An electron in a layer with a Coulomb-like wall potential and an electric field: Temple and Lehmann bounds

In effective atomic units, H = −½ d²/dz² − 1/z + ½z acts in the 1D continuum region 0 < z < 4, with ψ = 0 on both walls. The electric force is 0.5, towards the left wall. Enclose E, the lowest level.

Bounds, including intermediate ones, are rounded outwards (lower ones down, upper ones up). Gaps and percentages come from the printed numbers.

If E < ρ ≤ E₂, the second level, then (H − E)(H − ρ) ≥ 0. That gives Temple's E ≥ ⟨H⟩ − variance/(ρ − ⟨H⟩) whenever ⟨H⟩ < ρ. The term ½z is at least 0. Removing the wall at z = 4 lowers every level, to the Coulomb level n = 2, so E₂ ≥ −1²/(2·2²) = −0.1250. A share 0.64 of the kinetic energy holds −1/z above its level n = 1, −0.5/0.64. The other 0.36 sees the empty cavity, whose second level exceeds 1.233, so E₂ ≥ 0.36·1.233 − 0.5/0.64 ≥ −0.3374. The tangent 1/z ≤ (1/8)/z² + 2 turns the empty cavity's Bessel order 1/2 into 0. That function's second positive zero exceeds 5.52, so E₂ ≥ 5.52²/32 − 2 ≥ −1.048. For a higher floor, a polynomial with one node whose local energy Hψ/ψ is proved to exceed 1.48 shows that E₂ does too. Rounding down, take ρ = 1.4.

Put z = 4x and write ψ = f(x). On 0 < x < 1,
  Hf = [−x f″ − (8 − 64x²)f]/(32x).
The measure is dx, and f needs f(0) = 0 and f(1) = 0. The first three basis functions are
  f₁ = x − x²,  Hf₁ = −3/16 + (1/4)x + 2x² − 2x³
  f₂ = x² − x³,  Hf₂ = −1/16 − (1/16)x + (1/4)x² + 2x³ − 2x⁴
  f₃ = x³ − x⁴,  Hf₃ = −(3/16)x + (1/8)x² + (1/4)x³ + 2x⁴ − 2x⁵
i, j | ⟨fᵢ, fⱼ⟩ | ⟨fᵢ, Hfⱼ⟩ | ⟨Hfᵢ, Hfⱼ⟩
1, 1 | 1/30 | 11/480 | 311/8960
1, 2 | 1/60 | 107/6720 | 471/17920
2, 2 | 1/105 | 1/84 | 1793/80640
1, 3 | 1/105 | 73/6720 | 629/32256
2, 3 | 1/168 | 5/576 | 53/2880
3, 3 | 1/252 | 17/2520 | 59/3520

Alone, f₁ has ⟨H⟩ = 11/16 ≈ 0.688 and variance 0.5686. Subtracting 0.5686/0.712 ≈ 0.799 gives E ≥ −0.111.
The 2×2 secular equation 1792ε² − 3808ε + 871 = 0 has roots 0.26072 and 1.8643 (rounded up), so E ≤ 0.26072. Lehmann's vector, which maximizes the Temple bound, is near
  f = 2f₁ − f₂ = 2x − 3x² + x³,
  Hf = −5/16 + (9/16)x + (15/4)x² − 6x³ + 2x⁴,
with ⟨H⟩ = 67/128 ≈ 0.523 and variance 0.4602. Subtracting 0.4602/0.877 ≈ 0.525 gives E ≥ −0.002.
The 3×3 secular equation 1536ε³ − 7968ε² + 9160ε − 947 = 0 has roots 0.11455, 1.5112 and 3.5618 (rounded up), so E ≤ 0.11455. Lehmann's vector is near
  f = 6f₁ − 12f₂ + 7f₃ = 6x − 18x² + 19x³ − 7x⁴,
  Hf = −3/8 + (15/16)x + (79/8)x² − (137/4)x³ + 38x⁴ − 14x⁵,
with ⟨H⟩ = 157/836 ≈ 0.1878 and variance 0.1708. Subtracting 0.1708/1.212 ≈ 0.1409 gives E ≥ 0.046.

More polynomials close the gap, which is given relative to Δ = E₂ − E ≈ 1.39:
functions | Ritz upper | Temple with Ritz's vector | Lehmann lower | gap/Δ | seconds
1 | 0.69 | −0.12 | −0.12 | 0.58 | 0.002
2 | 0.27 | −0.16 | 0.01 | 0.19 | 0.002
3 | 0.115 | 0.021 | 0.051 | 0.046 | 0.003
4 | 0.0982 | 0.0944 | 0.0961 | 0.0015 | 0.004
6 | 0.09795 | 0.09728 | 0.09763 | 2.3e-4 | 0.007
8 | 0.09792573 | 0.09792542 | 0.09792561 | 8.6e-8 | 0.009

The lower bound that each floor gives, with three functions:
floor | ρ | Lehmann
free atom | −0.125 | no bound
shared kinetic energy | −0.3374 | no bound
inverse-square tangent | −1.048 | no bound
local energy | 1.48 | 0.0601
At ρ = 1.4, raising the lower bound from 0.051 to 0.09792561 closes 73% of the 3-function gap.

The lowest level of H + gz is concave in g, with slope ⟨z⟩. Local-energy bounds put it above 0.108247 at g = 0.01, above 0.087566 at g = −0.01 and below 0.097926 at g = 0. The two chords give 1.0321 ≤ ⟨z⟩ ≤ 1.0360.